Two-electron density-matrix bounds for diazomethane (H₂CNN), (8e, 8o)

The model geometry is planar C2v, with these bond lengths in Å: C–N1 1.29; N1–N2 1.14; each C–H 1.08. Angles: C–N1–N2 180°, H1–C–N1 118°. H is the Coulomb Hamiltonian of 8 electrons in the 8 natural orbitals of a ¹A₁ CASSCF/cc-pVDZ solution, with 7 inner orbitals (6 a₁, 1 b₁) kept full. This finite model is defined by its integrals in double precision, and its lower bounds say nothing about the continuum.

Orbitals (C2v labels; main atomic weights):
1 (a₁): σ(C–H); H 1s 44%, C 2s 35%
2 (b₂): σ(C–H); C 2p 56%, H 1s 38%
3 (b₁): mixed π; N2 2p 66%, C 2p 21%
4 (b₂): in-plane π(N1–N2); N1 2p 53%, N2 2p 43%
5 (b₂): in-plane π*(N1–N2); N2 2p 56%, N1 2p 40%
6 (b₁): π*(C–N1, N1–N2); N1 2p 38%, N2 2p 32%
7 (a₁): σ*(C–H); H 1s 53%, C 2s 33%
8 (b₂): σ*(C–H); H 1s 54%, C 2p 40%

The determinant Φ with occupations |22220000⟩ lies at −147.8520 hartree. E is H's lowest singlet eigenvalue, in millihartree (mEh) from there, and −E will be called the correlation energy. How closely does each positivity condition bound E, and what does it forbid?

Energy bounds are rounded outwards (lower ones down, upper ones up). The gaps and percentages that follow come from the printed numbers, and are rounded down where marked ≥.

⟨H⟩ is linear in the one- and two-electron density matrices (the moments), so its minimum under conditions that every state obeys is a lower bound, here certified in interval arithmetic. The minimizing moments are called the optimum. With annihilators a, occupations n = a†a and their total N, ⟨B†B⟩ ≥ 0 for any linear combination B of monomials aa (D), a†a† (Q) or a†a (G). For aaa (T1) or a†aa (T2), the three-electron terms cancel in ⟨B†B + BB†⟩ ≥ 0. The moments are spin-invariant, and obey the sum rules ⟨X(N − 8)⟩ = ⟨XS_z⟩ = 0 for X = 1 or a†a. So the 8 electrons form 10 singlet and 18 triplet pairs, as do the 8 holes. The 352 distinct moments fill blocks of these sizes.
operators | A₁ | A₂ | B₁ | B₂
D, Q, spin 0 | 16 | 8 | 4 | 8
D, Q, spin 1 | 8 | 8 | 4 | 8
G, spin 0 | 24 | 16 | 8 | 16
G, spin 1 | 24 | 16 | 8 | 16
T1, spin 1/2 | 42 | 32 | 42 | 52
T1, spin 3/2 | 14 | 16 | 14 | 12
T2, spin 1/2 | 128 | 96 | 128 | 160
T2, spin 3/2 | 56 | 48 | 56 | 64

H couples Φ by V = 172 mEh to a function with occupations |22202000⟩ that lies Δ = 876 above it, so those two alone reach about Δ/2 − √(V² + Δ²/4) = −33. Full CI (492 ¹A₁ functions) gives a state Ψ with the leading weights |22220000⟩ 0.918, |22202000⟩ 0.021, |22111100⟩ 0.020, |22020200⟩ 0.018, |11220011⟩ 0.0061, |20220002⟩ 0.0029 and occupations 1.984, 1.981, 1.935, 1.929, 0.072, 0.064, 0.018, 0.016. Ψ proves E ≤ −118.399 and is numerically exact, so a lower bound's gap to that is its own slack. Among cheaper upper bounds, CISD (51 functions) gives −110.8, CISDT (159 functions) gives −111.5 and CISDTQ (333 functions) gives −118.214.

In the ladder, Pauli caps each spin orbital at one electron. An eigenvalue is the least value of a condition's mean square over B with coefficients of norm 1, and the last column has those below −10⁻⁵ of the next two conditions, at each optimum.
conditions | E ≥ | gap | gap over −E | seconds | eigenvalues
D | −4605 | 4486.601 | 3789% | 0.03 | Q −3.0, G −12
D+Pauli | −3900 | 3781.601 | 3194% | 0.04 | Q −1.0, G −6.0
DQ | −785 | 666.601 | 563% | 0.05 | G −3.0, T1 −0.50
DG | −132.50 | 14.101 | 12% | 0.08 | Q −0.042, T1 −0.041
DQG | −128.61 | 10.211 | 8.6% | 0.1 | T1 −0.0080, T2 −0.015
DQG+T1 | −122.09 | 3.691 | 3.1% | 0.2 | T2 −0.0046
DQG+T2 | −119.273 | 0.874 | 0.74% | 1.1 | T1 −0.00001
DQG+T1+T2 | −119.270 | 0.871 | 0.74% | 1.4 | –

D alone lets orbital 1 [σ(C–H)] hold 3.80 electrons, and Pauli closes 16% of the D gap.

The D+Pauli optimum violates Q, for example on orbital 1 [σ(C–H)]. For B = a†₁↑a†₁↓, B†B = (1−n₁↑)(1−n₁↓) = 1 − n₁↑ − n₁↓ + n₁↑n₁↓ has the mean 0.004 in Ψ, but −0.899 in that optimum. In all, Q closes 82% of the D+Pauli gap. Imposing this inequality alone gives E ≥ −3398, or 16% of the gain from Q.

The DQ optimum violates G, for example on orbitals 1 [σ(C–H)], 4 [in-plane π(N1–N2)], 5 [in-plane π*(N1–N2)] and 7 [σ*(C–H)]. Take B₁ = a†₇↑a₄↓ and B₂ = a†₁↑a₅↓.
rounded mean of | Ψ | DQ
B₁†B₁ = n₄↓(1−n₇↑) = n₄↓ − n₄↓n₇↑ | 0.956 | −0.210
B₂†B₂ = (1−n₁↑)n₅↓ = n₅↓ − n₁↑n₅↓ | 0.000 | −0.240
B₁†B₂ = a†₄↓a₇↑a†₁↑a₅↓ = a†₁↑a†₄↓a₇↑a₅↓ | 0.001 | 1.190
The last column's −0.240 for B₂ is already impossible, and the cross term makes it worse. For B = B₁ − B₂, ⟨B†B⟩ = −0.210 − 0.240 − 2×1.190 = −2.830, against 0.954 in Ψ. In all, G closes 98% of the DQ gap. Imposing this 2×2 block alone gives E ≥ −778, or 1.1% of the gain from G. All of G on these 4 orbitals gives E ≥ −774, or 1.7% of that gain.

The DG optimum violates Q, for example on orbitals 1 [σ(C–H)], 3 [mixed π] and 6 [π*(C–N1, N1–N2)]. Take B₁ = a†₆↑a†₆↓, B₂ = a†₃↑a†₃↓ and B₃ = a†₁↑a†₁↓.
rounded mean of | Ψ | DG
B₁†B₁ = (1−n₆↑)(1−n₆↓) = 1 − n₆↑ − n₆↓ + n₆↑n₆↓ | 0.957 | 0.954
B₂†B₂ = (1−n₃↑)(1−n₃↓) = 1 − n₃↑ − n₃↓ + n₃↑n₃↓ | 0.021 | 0.020
B₃†B₃ = (1−n₁↑)(1−n₁↓) = 1 − n₁↑ − n₁↓ + n₁↑n₁↓ | 0.004 | 0.004
B₁†B₂ = a₆↓a₆↑a†₃↑a†₃↓ = a†₃↑a†₃↓a₆↓a₆↑ | −0.138 | −0.151
B₁†B₃ = a₆↓a₆↑a†₁↑a†₁↓ = a†₁↑a†₁↓a₆↓a₆↑ | −0.009 | −0.071
B₂†B₃ = a₃↓a₃↑a†₁↑a†₁↓ = a†₁↑a†₁↓a₃↓a₃↑ | 0.001 | −0.004
For B = B₁ + 3B₂ + 3B₃, the last column gives ⟨B†B⟩ = 0.954 + 9×0.020 + 9×0.004 − 6×0.151 − 6×0.071 − 18×0.004 = −0.234, against 0.318 in Ψ. In all, Q closes 28% of the DG gap. Imposing this 3×3 block alone gives E ≥ −131.86, or 16% of the gain from Q. All of Q on these 3 orbitals gives E ≥ −131.85, or 17% of that gain.

The DQG optimum violates T1, for example on orbitals 3 [mixed π], 4 [in-plane π(N1–N2)] and 5 [in-plane π*(N1–N2)]. Take B₁ = a₅↓a₄↑a₃↑ and B₂ = a₅↑a₄↑a₃↓ (braces are anticommutators).
rounded mean of | Ψ | DQG
{B₁†, B₁} = n₃↑n₄↑n₅↓ + (1−n₃↑)(1−n₄↑)(1−n₅↓) = 1 − n₃↑ − n₄↑ − n₅↓ + n₃↑n₄↑ + n₃↑n₅↓ + n₄↑n₅↓ | 0.0072 | 0.0042
{B₂†, B₂} = n₃↓n₄↑n₅↑ + (1−n₃↓)(1−n₄↑)(1−n₅↑) | 0.0020 | 0.0011
{B₁†, B₂} = [n₄↑ + (1−n₄↑)]a†₃↑a†₅↓a₅↑a₃↓ = a†₃↑a†₅↓a₅↑a₃↓ | 0.0028 | 0.0057
In the last column the cross term's size exceeds the Cauchy–Schwarz limit √(0.0042×0.0011) = 0.0021. For B = B₁ − B₂, ⟨B†B + BB†⟩ = 0.0042 + 0.0011 − 2×0.0057 = −0.0061, against 0.0036 in Ψ. In all, T1 closes 64% of the DQG gap. Imposing this 2×2 block alone gives E ≥ −128.53, or 1.2% of the gain from T1. All of T1 on these 3 orbitals gives E ≥ −128.49, or 1.8% of that gain.

The DQG optimum violates T2, for example on orbitals 3 [mixed π], 4 [in-plane π(N1–N2)] and 6 [π*(C–N1, N1–N2)]. Take B₁ = a†₄↓a₄↑a₃↑ and B₂ = a†₆↓a₆↑a₃↑.
rounded mean of | Ψ | DQG
{B₁†, B₁} = n₃↑n₄↑(1−n₄↓) + (1−n₃↑)(1−n₄↑)n₄↓ = n₄↓ + n₃↑n₄↑ − n₃↑n₄↓ − n₄↑n₄↓ | 0.0073 | 0.0061
{B₂†, B₂} = n₃↑n₆↑(1−n₆↓) + (1−n₃↑)(1−n₆↑)n₆↓ | 0.0015 | 0.0004
{B₁†, B₂} = [n₃↑ + (1−n₃↑)]a†₄↑a†₆↓a₆↑a₄↓ = a†₄↑a†₆↓a₆↑a₄↓ | 0.0028 | 0.0054
In the last column the cross term's size exceeds the Cauchy–Schwarz limit √(0.0061×0.0004) = 0.0016. For B = B₁ − B₂, ⟨B†B + BB†⟩ = 0.0061 + 0.0004 − 2×0.0054 = −0.0043, against 0.0032 in Ψ. In all, T2 closes 91% of the DQG gap. Imposing this 2×2 block alone gives E ≥ −128.48, or 1.4% of the gain from T2. All of T2 on these 3 orbitals gives E ≥ −128.42, or 2.0% of that gain.

The DQG+T1 optimum violates T2, for example on orbitals 1 [σ(C–H)], 3 [mixed π], 4 [in-plane π(N1–N2)], 5 [in-plane π*(N1–N2)], 6 [π*(C–N1, N1–N2)] and 7 [σ*(C–H)]. Take B₁ = a†₁↓a₇↑a₆↑, B₂ = a†₅↓a₆↑a₄↑, B₃ = a†₇↓a₆↑a₁↑ and B₄ = a†₆↓a₆↑a₃↑.
rounded mean of | Ψ | DQG+T1
{B₁†, B₁} = (1−n₁↓)n₆↑n₇↑ + n₁↓(1−n₆↑)(1−n₇↑) = n₁↓ − n₁↓n₆↑ − n₁↓n₇↑ + n₆↑n₇↑ | 0.95657 | 0.95464
{B₂†, B₂} = n₄↑(1−n₅↓)n₆↑ + (1−n₄↑)n₅↓(1−n₆↑) | 0.04126 | 0.04368
{B₃†, B₃} = n₁↑n₆↑(1−n₇↓) + (1−n₁↑)(1−n₆↑)n₇↓ | 0.03532 | 0.03751
{B₄†, B₄} = n₃↑n₆↑(1−n₆↓) + (1−n₃↑)(1−n₆↑)n₆↓ | 0.00152 | 0.00169
{B₁†, B₂} = [n₆↑ + (1−n₆↑)]a†₅↓a†₇↑a₄↑a₁↓ = a†₅↓a†₇↑a₄↑a₁↓ | 0.00372 | 0.00541
{B₁†, B₃} = [n₆↑ + (1−n₆↑)]a†₇↑a†₇↓a₁↓a₁↑ = a†₇↑a†₇↓a₁↓a₁↑ | −0.05582 | −0.05753
{B₁†, B₄} = [n₆↑ + (1−n₆↑)]a†₆↓a†₇↑a₃↑a₁↓ = a†₆↓a†₇↑a₃↑a₁↓ | −0.01052 | −0.01662
{B₂†, B₃} = −[n₆↑ + (1−n₆↑)]a†₄↑a†₇↓a₅↓a₁↑ = −a†₄↑a†₇↓a₅↓a₁↑ | −0.00056 | −0.00083
{B₂†, B₄} = −[n₆↑ + (1−n₆↑)]a†₄↑a†₆↓a₅↓a₃↑ = −a†₄↑a†₆↓a₅↓a₃↑ | 0.00702 | 0.00754
{B₃†, B₄} = −[n₆↑ + (1−n₆↑)]a†₁↑a†₆↓a₇↓a₃↑ = −a†₁↑a†₆↓a₇↓a₃↑ | 0.00217 | 0.00351
For B = B₁ − 9B₂ − 4B₃ + 49B₄, the last column gives ⟨B†B + BB†⟩ = 0.95464 + 81×0.04368 + 16×0.03751 + 2401×0.00169 − 18×0.00541 + 8×0.05753 − 98×0.01662 − 72×0.00083 − 882×0.00754 − 392×0.00351 = −0.20129, against 0.77931 in Ψ. In all, T2 closes 76% of the DQG+T1 gap. Imposing this 4×4 block alone gains next to nothing. All of T2 on these 6 orbitals gives E ≥ −121.72, or 13% of the gain from T2.

The optima's moments, here and above, are uncertified. In this selection, n with no arrow counts both spins, and S is an orbital's spin.
rounded mean of | Ψ | DQG+T1+T2 | DQG+T1 | DQG | DQ
n₁ | 1.984 | 1.984 | 1.984 | 1.981 | 1.000
n₂ | 1.981 | 1.981 | 1.980 | 1.979 | 1.000
n₃ | 1.935 | 1.934 | 1.930 | 1.925 | 1.000
n₄ | 1.929 | 1.928 | 1.925 | 1.922 | 1.000
n₅ | 0.072 | 0.073 | 0.077 | 0.080 | 1.000
n₆ | 0.064 | 0.066 | 0.069 | 0.074 | 1.000
n₇ | 0.018 | 0.018 | 0.019 | 0.021 | 1.000
n₈ | 0.016 | 0.016 | 0.017 | 0.018 | 1.000
a†₅↑a†₅↓a₄↓a₄↑ | −0.148 | −0.149 | −0.150 | −0.153 | 0.000
a†₆↑a†₆↓a₃↓a₃↑ | −0.138 | −0.139 | −0.141 | −0.146 | 0.000
a†₇↑a†₇↓a₁↓a₁↑ | −0.056 | −0.056 | −0.058 | −0.064 | 0.000
S₃·S₆ | −0.014 | −0.014 | −0.017 | −0.017 | 0.000
S₄·S₅ | −0.014 | −0.014 | −0.016 | −0.016 | 0.000

So −119.270 ≤ E ≤ −118.399. CISD provably holds at least 110.8/128.61 ≥ 86.1% of the correlation energy by DQG, and 110.8/119.270 ≥ 92.8% by DQG+T1+T2.